Casimir bounds for spins 3/2 on a 9-site fragment of the honeycomb lattice

All 9 sites have spin s = 3/2. H = Σ J Sᵢ·Sⱼ over 8 bonds:
J = 1 on 1–2, 2–3, 3–4, 3–5, 5–7, 6–8, 7–9, 8–9
Bound E₀, the lowest of its 262,144 energies, by splitting H into solvable pieces.

Bounds are rounded outwards (lower ones down, upper ones up). Gaps, the slack and its shares come from the printed numbers.

If H is a sum of pieces, E₀ is at least the sum of their lowest eigenvalues. S(A) sums the spins on the sites A, so S(A)² = Σ s(s+1) + 2Σ Sᵢ·Sⱼ. Two such spins of sizes a and b, coupled to c (written a ⊗ b → c), have S(A)·S(B) = [c(c+1) − a(a+1) − b(b+1)]/2.

Minimizing each bond, E₀ ≥ −8×(3/2)×(3/2 + 1) = −30. That would need S₃·S(2,4,5) = −3×3.75 = −11.25, below its minimum −8.25.

A star is a site with some of its neighbours. A linear program shares the couplings among stars:
  S₂·S(1,3) ≥ −(3/2)×(3 + 1) = −6
  S₃·S(4,5) ≥ −(3/2)×(3 + 1) = −6
  S₇·S(5,9) ≥ −(3/2)×(3 + 1) = −6
  S₈·S(6,9) ≥ −(3/2)×(3 + 1) = −6
So E₀ ≥ −6 − 6 − 6 − 6 = −24.

Any state's mean energy bounds E₀ from above. A collinear state with 2, 4, 5, 6, 9 down satisfies every bond and gives −8×2.25 = −18. In a coupled state Sᵢ acts as gᵢS(A) (projection theorem), with g = 1 at first. Joining A to B adds the energy K times the product S(A)·S(B), where K = Σ J gᵢgⱼ over the bonds between them:
  Align S(1,3) to 3: g = 1/2.
  Align S(2,4) to 3: g = 1/2.
  Align S(6,9) to 3: g = 1/2.
  S(6,9) with S₈, 3 ⊗ 3/2 → 3/2: product (3.75 − 12 − 3.75)/2 = −6, K = 2×1×(1/2) = 1, energy −6; g scales by (12 − 6)/3.75 = 8/5 and −3/5.
  S₅ with S(6,8,9), 3/2 ⊗ 3/2 → 3: product (12 − 3.75 − 3.75)/2 = 2.25, K = 0, energy 0; g scales by 1/2 and 1/2.
  S(5,6,8,9) with S₇, 3 ⊗ 3/2 → 3/2: product (3.75 − 12 − 3.75)/2 = −6, K = 1×(1/2) + 1×(2/5) = 0.9, energy −5.4; g scales by (12 − 6)/3.75 = 8/5 and −3/5.
  S(2,4) with S(5…9), 3 ⊗ 3/2 → 9/2: product (24.75 − 12 − 3.75)/2 = 4.5, K = 0, energy 0; g scales by (12 + 4.5)/24.75 = 2/3 and 1/3.
  S(1,3) with S(2,4…9), 3 ⊗ 9/2 → 3/2: product (3.75 − 12 − 24.75)/2 = −16.5, K = 3×1×(1/3)×(1/2) + 1×(4/15)×(1/2) = 19/30, energy −10.45.
So E₀ ≤ −6 − 5.4 − 10.45 = −21.85, with S = 3/2.

method | certified E₀ | relative gap to −22.757
8 bonds | ≥ −30.000 | 32%
+ 9 stars | ≥ −24.000 | 5.5%
+ mixtures of S(A)², S(B)², S(A)·S(B) (0.6 s) | ≥ −24.000 | 5.5%
SDP, ⟨O†O⟩ ≥ 0 for O linear in the spins (36 moments, <0.1 s) | ≥ −30.001 | 32%
SDP, O quadratic (702 moments, 0.4 s) | ≥ −22.876 | 0.52%
collinear | ≤ −18.000 | 21%
coupled | ≤ −21.850 | 4.0%
matrix-product state (77 multiplets kept, S = 3/2, 0.9 s) | ≤ −22.757 | 0

Uncertified ⟨Sᵢ·Sⱼ⟩ in the matrix-product state (coupled state in brackets): −3.30 (−2.75) on 1–2, −2.43 (−2.75) on 2–3, −2.92 (−2.75) on 3–4, −2.56 (−2.20) on 3–5, −2.86 (−3.00) on 5–7, −3.15 (−3.00) on 6–8, −2.84 (−2.40) on 7–9, −2.71 (−3.00) on 8–9. The last split's slack, −22.757 + 24 = 1.243, divides among its pieces by how far their means in that state (from unrounded correlations) exceed their minima:
piece | mean | minimum | share
S₃·S(4,5) | −5.473 | −6 | 42%
S₇·S(5,9) | −5.70 | −6 | 24%
S₂·S(1,3) | −5.727 | −6 | 22%
S₈·S(6,9) | −5.86 | −6 | 11%
Rounding makes the shares total 99%.